Classical spins with off-diagonal and Dzyaloshinskii–Moriya terms on the fcc lattice, with J₁, Γ₁ and D₁

The infinite fcc lattice consists of the integer points (x, y, z) with x + y + z even, with metric R² = x² + y² + z². Each site has a classical unit vector S in three dimensions, and each pair of class 1 has the energy J₁ S·S′ − Γ₁ n_αn_β(S_αS′_β + S_βS′_α) + D₁ n·(S×S′). For the separation (x, y, z) from S to S′, n is the shortest integer vector along it, and α, β are the axes on which n is not zero.

class | R² | example | pairs per site
1 | 2 | (0,0,0) to (1,1,0) | 6

Bound the ground-state energy per site, E₀, for (J₁, Γ₁, D₁) = (5, −5, −4), (2, 2, 1), (−1, −2, −1) and (−2, 4, −1).

Decimal bounds, including those on singular values, are rounded outwards (lower ones down, upper ones up). Gaps come from the printed bounds.

The Luttinger–Tisza method relaxes |S| = 1 on every site to ⟨|S|²⟩ = 1 on average. The energy is then a quadratic form in Fourier modes, so E₀ ≥ min λ(k), where λ is the lowest eigenvalue of Λ = ½ Σ M e^(ik·r), summed over the separations r, with M the matrix of a bond S·MS′. Here k·r = ux + vy + wz. The nonzero upper entries are
Λ(x,x) = Λ(y,y) = Λ(z,z) = 2J₁(cos u cos v + cos u cos w + cos v cos w)
Λ(x,y) = 2Γ₁ sin u sin v + 2D₁(i cos u sin w + i cos v sin w)
Λ(x,z) = 2Γ₁ sin u sin w − 2D₁(i cos u sin v + i sin v cos w)
Λ(y,z) = 2Γ₁ sin v sin w + 2D₁(i sin u cos v + i sin u cos w)

Symmetric points of the zone, with some exact eigenvalues, are:
k₁ = (0°, 0°, 0°): 6J₁ (×3)
k₂ = (180°, 0°, 0°): −2J₁ (×3)
k₃ = (180°, 90°, 0°): −2J₁ (×3)
k₄ = (90°, 90°, 90°): −2Γ₁ (×2), 4Γ₁

For (5, −5, −4), the largest singular value of M is 10 in class 1, so term by term E₀ ≥ −6·10 = −60.
In floating point, λ = 30, −10, −10, −20 at the symmetric points. The least found is −20.0529, at k = (112.3°, 78.6°, 78.6°). A grid of N steps along each reciprocal period misses at most B(2π/N)²/8, where B sums bounds on Λ's second derivatives in those phases. With B = 123, the grids N = 8, 64, 512 (refined only where needed, in interval arithmetic) have the least λ = −20, −20.0525, −20.0529, and so prove E₀ ≥ −29.5, −20.21, −20.0553, in 7 s. The eigenvector there is elliptical, with axis ratio 0.12.
Collinear spins with periods (1,0,1), (0,1,1), (1,1,−2), pointing along [−1,−1,1] at (0,0,0); [1,1,−1] at (2,0,0), have energies per site, coupling by coupling, of (0, −20, 0) and E = −20. So −20.0553 ≤ E₀ ≤ −20. Relative to the size of the upper bound, the gaps were 200% (terms) and 0.28% (Luttinger–Tisza).

For (2, 2, 1), the largest singular value of M is at most 4.31663 in class 1, so term by term E₀ ≥ −6·4.31663 ≥ −25.90.
Here λ = 12, −4, −4, −4 at the symmetric points. The least found is −6.5315, at k = (112.5°, 112.5°, 0°). With B = 42, the grids N = 8, 64, 8192 have the least λ = −6.2508, −6.5315, −6.53149, and so prove E₀ ≥ −9.5, −6.583, −6.5315, in 2 s. The eigenvector there is elliptical, with axis ratio 0.40.
Noncoplanar spins, optimized in the 27-site cell with periods (3,3,0), (3,0,3), (0,3,3) (directions not listed), have energies (−2.9587, −2.7081, −0.7198) and E ≤ −6.3866. So −6.5315 ≤ E₀ ≤ −6.3866. The gaps were 306% (terms) and 2.3% (Luttinger–Tisza).

For (−1, −2, −1), the largest singular value of M is at most 3.450 in class 1, so term by term E₀ ≥ −6·3.450 ≥ −20.70.
Here λ = −6, 2, 2, −8 at the symmetric points. The least found is −8, at k₄. With B = 33, the grids N = 8, 64, 8192 each have the least λ = −8, and so prove E₀ ≥ −10.6, −8.040, −8.0001, in 0.7 s.
Collinear spins with periods (1,0,1), (0,1,1), (1,1,−2), pointing along [−1,−1,1] at (0,0,0); [1,1,−1] at (2,0,0), have energies (0, −8, 0) and E = −8. So −8.0001 ≤ E₀ ≤ −8. The gaps were 159% (terms) and 0.0013% (Luttinger–Tisza, all from the grid and rounding).

For (−2, 4, −1), the largest singular value of M is 6 in class 1, so term by term E₀ ≥ −6·6 = −36.
Here λ = −12, 4, 4, −8 at the symmetric points. The least found is −14, at k = (30°, 30°, 30°). With B = 54, the grids N = 8, 64, 8192 have the least λ = −13.8637, −13.9979, −14.0000, and so prove E₀ ≥ −18.1, −14.063, −14.0001, in 1 s.
Coplanar spins with periods (1,0,1), (0,1,1), (4,4,−4), pointing along [1,0,1] at (0,0,0); [1,−1,0] at (2,0,0); [0,1,1] at (0,0,2); [0,−1,−1] at (4,0,0); [−1,1,0] at (0,0,4); [−1,0,−1] at (5,1,0), have energies (−9, −2, −3) and E = −14. So −14.0001 ≤ E₀ ≤ −14. The gaps were 157% (terms) and 0.00071% (Luttinger–Tisza, all from the grid and rounding).